Three lower bounds compared for a well between two plateaus

A particle on the line has H = −d²/dx² + V with V = −4 tanh⁴x + 8 tanh²x − (1/4) tanh x (ħ²/2m = 1). E₀ is its lowest energy. Bound E₀ by a solvable potential, by a factorization and by Temple's inequality.

Bounds are rounded outwards (lower ones down, upper ones up), and energy variances are rounded up. Gaps, percentages and ratios of misses come from the rounded numbers as printed.

Put t = tanh x ∈ (−1, 1), so that t′ = 1 − t² and V = −4t⁴ + 8t² − t/4, which tends to 17/4 on the left and 15/4 on the right.

The Rosen–Morse potential V₀ = 15t²/4 has levels eₙ = 15/4 − (3/2 − n)² while 3/2 − n > 0, and a continuum from 15/4. Since
  V − V₀ + 1/16 = −4t⁴ + 17t²/4 − t/4 + 1/16 = (1/4)(t − 1/2)² + 4t²(t + 1)(1 − t) ≥ 0
min–max gives E₀ ≥ 3/2 − 1/16 = 23/16.

For real W(x), integrating ‖ψ′ + Wψ‖² by parts gives H = A†A + U, with A = d/dx + W and U = V + W′ − W². As A†A ≥ 0, E₀ ≥ inf U, and a number lies under U if the difference can be written with no negative term. With W = bt³ + at, U = −b²t⁶ − (2ab + 3b + 4)t⁴ + (−a² − a + 3b + 8)t² − t/4 + a, and inf U is largest near a = 1.98 and b = −0.623. For W = 2t − 2t³/3,
  W′ = 2t⁴ − 4t² + 2 and W² = 4t⁶/9 − 8t⁴/3 + 4t²
  U = −4t⁶/9 + 2t⁴/3 − t/4 + 2
  U − 275/144 = −4t⁶/9 + 2t⁴/3 − t/4 + 13/144 = (t − 1/2)²[(4/9)(t + 1)(1 − t)(t + 1/2)² + 1/4] ≥ 0
so E₀ ≥ 275/144 > 1.909.

Let E₁ be the bottom of the rest of the spectrum. The Rosen–Morse potential V₀ = 104t²/25 − 6t/25 has levels eₙ = 104/25 − (8/5 − n)² − (9/625)/(8/5 − n)² while 8/5 − n > √3/5, and a continuum from 98/25. Since
  V − V₀ + 1/5 = −4t⁴ + 96t²/25 − t/100 + 1/5 = (t + 1)(1 − t)(4t² + 4/25) + (1/25 − t/100) ≥ 0
min–max gives E₁ ≥ 94/25 − 1/5 = 89/25 > 7/2. If E₁ ≥ ρ, then (H − E₀)(H − ρ) ≥ 0, so a state of mean energy η < ρ and variance σ² gives Temple's bounds η − σ²/(ρ − η) ≤ E₀ ≤ η.

For ψ = φ = (sech x)^(11/6), (H − 11/6)ψ = (−4t⁴ + 101t²/36 − t/4)φ. Averaging over the normalized φ², (n + 11/3)⟨tⁿ⁺¹⟩ = n⟨tⁿ⁻¹⟩, so ⟨t⟩ = 0, ⟨t²⟩ = 3/14, ⟨t³⟩ = 0, ⟨t⁴⟩ = 27/280, ⟨t⁵⟩ = 0, ⟨t⁶⟩ = 81/1456 and ⟨t⁸⟩ = 243/6656. Then
  (ψ, (H − 11/6)ψ) = ⟨−4t⁴ + 101t²/36 − t/4⟩ = −27/70 + 101/168 = 181/840
  ‖(H − 11/6)ψ‖² = ⟨16t⁸ − 202t⁶/9 + 2t⁵ + 10201t⁴/1296 − 101t³/72 + t²/16⟩ = 243/416 − 909/728 + 10201/13440 + 3/224 = 18853/174720
so η = 11/6 + 181/840 = 1721/840 and σ² = 18853/174720 − (181/840)² < 0.0615. Thus E₀ ≥ 1721/840 − 0.0615/(7/2 − 1721/840) > 2.006.

So 2.006 ≤ E₀ ≤ 2.049, a gap of 2.5% of the binding energy (1.71 below the continuum at 15/4). Numerically (uncertified) E₀ ≈ 2.0374. On the same scale the lower bounds 1.437, 1.909 and 2.006 miss it by 35%, 7.5% and 1.8%, and the upper by 0.68%. Here Temple's inequality comes 0.1284/0.0314 ≈ 4.1 times closer than the factorization.